The best order of 5 unequal parallel dipoles in a quartic well

5 classical particles move on the x axis: 2 of kind A (moment q = 2, trap energy 0.5x⁴), 2 of kind B (moment q = 3, trap energy 0.75x⁴) and 1 of kind C (moment q = 6, trap energy 1.5x⁴). A pair at distance r adds qq′/r³. Find the order in the ground state, and enclose its energy E₀.

Bounds, including the cost of other orders, are rounded outwards (lower ones down, upper ones up), and the closest rival's energy down and its slack up. Percentages come from the printed bounds.

In a fixed order each pair energy is convex in x′ − x, so it lies above its tangent at trial positions, a constant force 3qq′/r⁴. The particles then decouple. With G the net force on one from the others, minimizing qx⁴/4 − Gx gives E ≥ E_trial − Σ [qx⁴/4 − Gx + ¾(G⁴/q)^(1/3)] for that whole order. Take ABBCA at −2.21, −1.23, −0.2, 1.02, 2.18. For each later particle, a row gives the distance, the pair energy and the force on that particle.
A₁ | 0.98, 6.375, 19.515 | 2.01, 0.739, 1.103 | 3.23, 0.356, 0.331 | 4.39, 0.047, 0.032
B₂ | 1.03, 8.236, 23.989 | 2.25, 1.58, 2.107 | 3.41, 0.151, 0.133
B₃ | 1.22, 9.913, 24.376 | 2.38, 0.445, 0.561
C₄ | 1.16, 7.688, 19.882
particle | G | qx³ | slack
A₁ | −20.981 | −21.588 | 0.0063
B₂ | −6.714 | −5.583 | 0.045
B₃ | 0.155 | −0.024 | 0.075
C₄ | 6.932 | 6.367 | 0.0084
A₅ | 20.608 | 20.72 | 0.00022
The rows' pair energies sum to 7.517 + 9.967 + 10.358 + 7.688, and the trap adds 26.561. The minimum for ABBCA is therefore in [61.95, 62.10].

trial for ABBCA | lower | upper | gap/E₀
equal spacing 1.1 from −2.3, matched to the equilibrium | 35 | 64 | 47%
equilibrium rounded to 0.1 | 58.9 | 62.3 | 5.5%
equilibrium rounded to 0.01 | 61.95 | 62.10 | 0.24%
equilibrium rounded to 0.001 | 62.0801 | 62.0877 | 0.012%

The closest rival, ABCBA, taken at −2.2, −1.22, 0, 1.22, 2.2, has the unbalanced forces 0.081, −0.306, 0, 0.306, −0.081, so it can't go below its energy less its slack, 62.544 − 0.008 = 62.536. Certifying all 16 orders (up to reflection) at their equilibria, in interval arithmetic, took 0.03 s.
rank | order | spacings | E, at least
1 | ABBCA | 0.97, 1.04, 1.22, 1.16 | 62.0876
2 | ABCBA | 0.98, 1.22, 1.22, 0.98 | 62.543
3 | ACABB | 1.15, 1.11, 0.94, 1.04 | 63.24
4 | ABACB | 0.97, 0.94, 1.11, 1.23 | 63.47
5 | ACBAB | 1.15, 1.21, 0.94, 0.94 | 63.57
6 | AACBB | 0.88, 1.11, 1.22, 1.05 | 63.73
7 | ABCAB | 0.97, 1.21, 1.11, 0.95 | 63.76
8 | AABCB | 0.88, 0.94, 1.22, 1.23 | 63.80
9 | BACAB | 0.95, 1.10, 1.10, 0.95 | 65.05
10 | BAACB | 0.94, 0.85, 1.10, 1.22 | 65.12
11 | ABBAC | 0.95, 1.00, 0.92, 1.09 | 65.71
12 | ABABC | 0.95, 0.91, 0.92, 1.19 | 65.98
13 | AABBC | 0.86, 0.92, 1.01, 1.19 | 66.02
14 | BABAC | 0.92, 0.91, 0.92, 1.08 | 67.44
15 | BBAAC | 1.01, 0.91, 0.83, 1.07 | 67.50
16 | BAABC | 0.92, 0.82, 0.91, 1.18 | 67.84
The first equilibrium's energy is at most 62.0877. So 62.0876 ≤ E₀ ≤ 62.0877, and the ground state is ABBCA. Any inequivalent order costs at least 0.45 more, about 0.72% of E₀.